Slicing a valley into transverse oscillators

(a) A particle in two dimensions has H = −∇² + V with V = x⁴/2 + x²/2 + 36(y − x²/2)² (ħ²/2m = 1). E₀ is its lowest energy. Bound E₀ from below by solving for y at fixed x, and from above by a trial state.
(b) As in (a), with V = x⁴/2 + x² + 36(y − x²/2)².
(c) As in (a), with V = x⁴/2 + 4x² + 36(y − x²/2)².

Bounds are rounded outwards (lower ones down, upper ones up). Gaps and percentages come from the rounded numbers as printed.

(a) At fixed x the y oscillator has energy at least 6. So E₀ is at least the lowest level of a particle on the line, for which now V = x⁴/2 + x²/2 + 6. Its ground state is even, so work on x > 0. For real W(x), integrating ‖ψ′ + Wψ‖² by parts gives H = A†A + U, with A = d/dx + W and U = V + W′ − W² (W(0) = 0 leaves no boundary term). As A†A ≥ 0, E₀ ≥ inf U, and a number lies under U if the difference can be written with no negative term.

With W = ax, U = x⁴/2 + (1/2 − a²)x² + a + 6, and inf U is largest near a = 1.00. For W = x,
  W′ = 1 and W² = x²
  U = x⁴/2 − x²/2 + 7
  U − 55/8 = x⁴/2 − x²/2 + 1/8 = (1/2)(x² − 1/2)² ≥ 0
so E₀ ≥ 55/8 > 6.87.

Upper bound, in the plane. Under ψ², let x and y − κx²/2 be independent Gaussians with variances α and β, and means 0. The Gaussian has ⟨H⟩ = 1/(4α) + 1/(4β) + ακ²/(4β) + 3α²/2 + α/2 + 36β + 27α²(1 − κ)², and α = 1/4, β = 1/12 and κ = 2/3 give E₀ ≤ 1 + 3 + 1/3 + 7/32 + 3 + 3/16 = 743/96 < 7.74.

So 6.87 ≤ E₀ ≤ 7.74, a gap of 11% of the zero-point energy. Numerically (uncertified) E₀ ≈ 7.635. On the same scale the lower bound misses it by 10%, and the upper by 1.4%. The problem on the line has its level near 7.054, so slicing causes 76% of the best lower bound's miss.

(b) At fixed x the y oscillator has energy at least 6. So E₀ is at least the lowest level of a particle on the line, for which now V = x⁴/2 + x² + 6.

With W = ax, U = x⁴/2 + (1 − a²)x² + a + 6, and inf U is largest near a = 1.19. For W = 4x/3,
  W′ = 4/3 and W² = 16x²/9
  U = x⁴/2 − 7x²/9 + 22/3
  U − 7 = x⁴/2 − 7x²/9 + 1/3 = (1/2)(x² − 7/9)² + 5/162 ≥ 0
so E₀ ≥ 7.

With W = bx² + ax, U = (1/2 − b²)x⁴ − 2abx³ + (1 − a²)x² + 2bx + a + 6, and inf U is largest near a = 1.18 and b = 0.164. For W = x²/8 + 5x/4,
  W′ = x/4 + 5/4 and W² = x⁴/64 + 5x³/16 + 25x²/16
  U = 31x⁴/64 − 5x³/16 − 9x²/16 + x/4 + 29/4
  U − 451/64 = 31x⁴/64 − 5x³/16 − 9x²/16 + x/4 + 13/64 = (x − 1)²(31x²/64 + 21x/32 + 13/64) + x²/16 ≥ 0
so E₀ ≥ 451/64 > 7.04.

Upper bound, in the plane. The Gaussian has ⟨H⟩ = 1/(4α) + 1/(4β) + ακ²/(4β) + 3α²/2 + α + 36β + 27α²(1 − κ)², and α = 1/4, β = 1/12 and κ = 2/3 give E₀ ≤ 1 + 3 + 1/3 + 11/32 + 3 + 3/16 = 755/96 < 7.87.

So 7.04 ≤ E₀ ≤ 7.87, a gap of 11% of the zero-point energy. Numerically (uncertified) E₀ ≈ 7.765. On the same scale the lower bounds 7.00 and 7.04 miss it by 9.9% and 9.3%, and the upper by 1.4%. The problem on the line has its level near 7.242, so slicing causes 72% of the best lower bound's miss.

(c) At fixed x the y oscillator has energy at least 6. So E₀ is at least the lowest level of a particle on the line, for which now V = x⁴/2 + 4x² + 6.

With W = ax, U = x⁴/2 + (4 − a²)x² + a + 6, and inf U is largest near a = 2.06. For W = 2x,
  W′ = 2 and W² = 4x²
  U = x⁴/2 + 8
  U − 8 = x⁴/2 ≥ 0
so E₀ ≥ 8.

With W = bx² + ax, U = (1/2 − b²)x⁴ − 2abx³ + (4 − a²)x² + 2bx + a + 6, and inf U is largest near a = 2.06 and b = 0.0813. For W = x²/24 + 25x/12,
  W′ = x/12 + 25/12 and W² = x⁴/576 + 25x³/144 + 625x²/144
  U = 287x⁴/576 − 25x³/144 − 49x²/144 + x/12 + 97/12
  U − 321/40 = x(x − 2/3)²(287x/576 + 53/108) + (5/54)(x − 3/4)² + x/243 + 1/160 ≥ 0
so E₀ ≥ 321/40 = 8.025.

Upper bound, in the plane. The Gaussian has ⟨H⟩ = 1/(4α) + 1/(4β) + ακ²/(4β) + 3α²/2 + 4α + 36β + 27α²(1 − κ)², and α = 1/5, β = 7/80 and κ = 13/20 give E₀ ≤ 5/4 + 20/7 + 169/700 + 43/50 + 63/20 + 1323/10000 < 8.491.

So 8.025 ≤ E₀ ≤ 8.491, a gap of 5.5% of the zero-point energy. Numerically (uncertified) E₀ ≈ 8.4214. On the same scale the lower bounds 8.000 and 8.025 miss it by 5.0% and 4.7%, and the upper by 0.83%. The problem on the line has its level near 8.0854, so slicing causes 85% of the best lower bound's miss.